A ground-state bootstrap for a spin-½ chain of period two with YYX, ZX, XZ, X and Z terms

Each cell n ∈ ℤ has two spins ½, with Pauli matrices (Xₙ, Yₙ, Zₙ) and (X′ₙ, Y′ₙ, Z′ₙ), and

H = Σₙ [Y′ₙYₙ₊₁X′ₙ₊₁ − 0.5 (Z′ₙXₙ₊₁ + XₙZ′ₙ) − 0.75 X′ₙ + Zₙ].

Without a trial state, bound ⟨Zₙ⟩ and the energy per cell, e, in every translation-invariant ground state.

Bounds are rounded outwards (lower ones down, upper ones up). Widths and percentages come from the printed bounds.

A ground state is stationary and no local operator A can lower its energy, so ⟨[H, A]⟩ = 0 and ⟨A†[H, A]⟩ ≥ 0. For example,

[H, Xₙ] = 2i(Yₙ − Y′ₙ₋₁ZₙX′ₙ),
[H, Zₙ] = 2i(0.5Z′ₙ₋₁Yₙ + 0.5YₙZ′ₙ + Y′ₙ₋₁XₙX′ₙ),
[H, X′ₙ] = 2i(−0.5XₙY′ₙ − 0.5Y′ₙXₙ₊₁ − Z′ₙYₙ₊₁X′ₙ₊₁),
[H, Z′ₙ] = 2i(0.75Y′ₙ − Y′ₙ₋₁YₙY′ₙ + X′ₙYₙ₊₁X′ₙ₊₁).

A semidefinite program over locally translation-invariant density matrices on five spins (ordered 1, 1′, 2, …) gives only ⟨Zₙ⟩ ≥ −1. Each line adds one equation, or the real part of one inequality, rescaled and with its strings translated to the origin. It was picked for its gain and brevity, from up to 12 violated ones tried at that step. Its value at the previous optimum and the program's new bound follow.
- A = Y₁Z′₁: ⟨2Z₁ + 4X₁Z′₁ − 3Y₁Y′₁ + 4Y′₁Y′₂ + 2Z′₁Z₂Z′₂ − 4Y₁X′₁Y₂X′₂⟩ = 0 (was −2.00), and still ⟨Zₙ⟩ ≥ −1.
- A = Y′₁ − Z₁Y′₁ − 2iZ₁Z′₁: ⟨6Z₁ + 9X′₁ + 5X₁Z′₁ + 4Y₁Y′₁ − 3Z₁X′₁ + 7Z′₁X₂ − 2Z₁Z′₁X₂ − 10Y′₁Y₂X′₂ − 4Z′₁X₂X′₂⟩ ≥ 6 (was −5.87), and now ⟨Zₙ⟩ ≥ −0.999.
- A = Z₁Y′₁X₂: ⟨2Z₁X′₁ + 4Z₁Y′₁Y₂ − 3Z₁Z′₁X₂ − 4Z₁Z₂X′₂ + 2Z′₁Y₂Y′₂X₃⟩ = 0 (was −5.32), and now ⟨Zₙ⟩ ≥ −0.917.
- A = 2Y′₁ + 2iZ′₁ − iX₂: ⟨2Z₁ − 10X′₁ − 4X₁Z′₁ + 4Z₁X′₁ − 20Y′₁Y₂ − 7Z′₁X₂ + 2X₁X′₁X₂ − 8X′₁Z₂X′₂ + 26Y′₁Y₂X′₂ + 4Y′₁Y₂Z′₂X₃⟩ ≤ −12 (was −7.95), and now ⟨Zₙ⟩ ≥ −0.899.

Starting afresh from ⟨Zₙ⟩ ≤ 1:
- A = X₁ − iY₁: ⟨4Z₁ − X₁Z′₁ − Z′₁X₂ + 2Y′₁Y₂X′₂⟩ ≤ −4 (was 4.00), and now ⟨Zₙ⟩ ≤ −0.303.
- A = X₁Y′₁: ⟨2X′₁ − 3X₁Z′₁ + 4Y₁Y′₁ + 2X₁X′₁X₂⟩ = 0 (was −2.06), and now ⟨Zₙ⟩ ≤ −0.333.
- A = Z₁Y′₁X₂: ⟨2Z₁X′₁ + 4Z₁Y′₁Y₂ − 3Z₁Z′₁X₂ − 4Z₁Z₂X′₂ + 2Z′₁Y₂Y′₂X₃⟩ = 0 (was 2.54), and now ⟨Zₙ⟩ ≤ −0.359.
- A = 2X₁ − 2iY₁ + iZ₁Y′₁: ⟨32Z₁ + X′₁ − 2X₁Z′₁ + 8Y₁Y′₁ − 12Z′₁X₂ − 4X₁X′₁X₂ + 16Y′₁Y₂X′₂⟩ ≤ −32 (was −29.50), and now ⟨Zₙ⟩ ≤ −0.386.

Starting afresh from e ≤ 2.053:
- A = X₁X′₁ − iY₁X′₁: ⟨4Z₁ − X₁Z′₁ − 3Z′₁X₂ − 2Z₁Z′₁X₂ + 6Y′₁Y₂X′₂ + 4Z₁Y′₁Y₂X′₂⟩ ≤ −4 (was 11.43), and now e ≤ 0.703.
- A = X′₁X₂ − iX′₁Y₂: ⟨4Z₁ − 3X₁Z′₁ − Z′₁X₂ − 2X₁Z′₁Z₂ + 2Y′₁Y₂X′₂⟩ ≤ −4 (was 3.37), and now e ≤ −0.249.
- A = Z′₁ + 2iZ₁Y′₁ − Z₁Z′₁: ⟨6Z₁ + 9X′₁ + X₁Z′₁ − 3Z₁X′₁ + 9Z′₁X₂ − 6Y′₁Y₂X′₂ − 4Z′₁X₂X′₂ + 4Z₁Y′₁Y₂X′₂⟩ ≥ 6 (was −18.00), and now e ≤ −0.610.

The state may be averaged over complex conjugation and over the Pauli strings that commute with H, which settles many equations. With the remaining ones that fit the window (for single strings A within it), and the inequalities of all A on k adjacent spins, the bounds are as follows. Widths are those of e, relative to the estimate |e| ≈ 2.29231 from the trial state below.

spins | k | equations | ⟨Zₙ⟩ | e | width / |e| | time
4 | 1 | 3 | −0.969 to −0.233 | −2.352 to −0.776 | 69% | 0.1 s
5 | 2 | 20 | −0.838 to −0.542 | −2.3030 to −1.755 | 24% | 0.5 s
6 | 3 | 88 | −0.819 to −0.801 | −2.293 to −2.264 | 1.3% | 12 s

A matrix-product state of bond dimension 16 has ⟨Zₙ⟩ = −0.8141 and proves e ≤ −2.29231. On five spins:

conditions | ⟨Zₙ⟩
equations only | −1 to 1
equations, k = 1 | −0.879 to −0.405
equations, k = 2 | −0.838 to −0.542
e ≤ −2.29231 only | −0.858 to −0.725
equations, k = 2, e ≤ −2.29231 | −0.817 to −0.782

The interval from commutators, of width 0.296, is 2.2 times wider than the one from the trial energy, of width 0.133. On five spins positivity alone gives e ≥ −2.3089, and commutators raise that to −2.3030, closing about 36% of its gap to −2.29231. Without a trial state, the best bounds are −0.819 ≤ ⟨Zₙ⟩ ≤ −0.801 and −2.293 ≤ e ≤ −2.264. They come from the first table's row for six spins. The programs' certificates are not printed.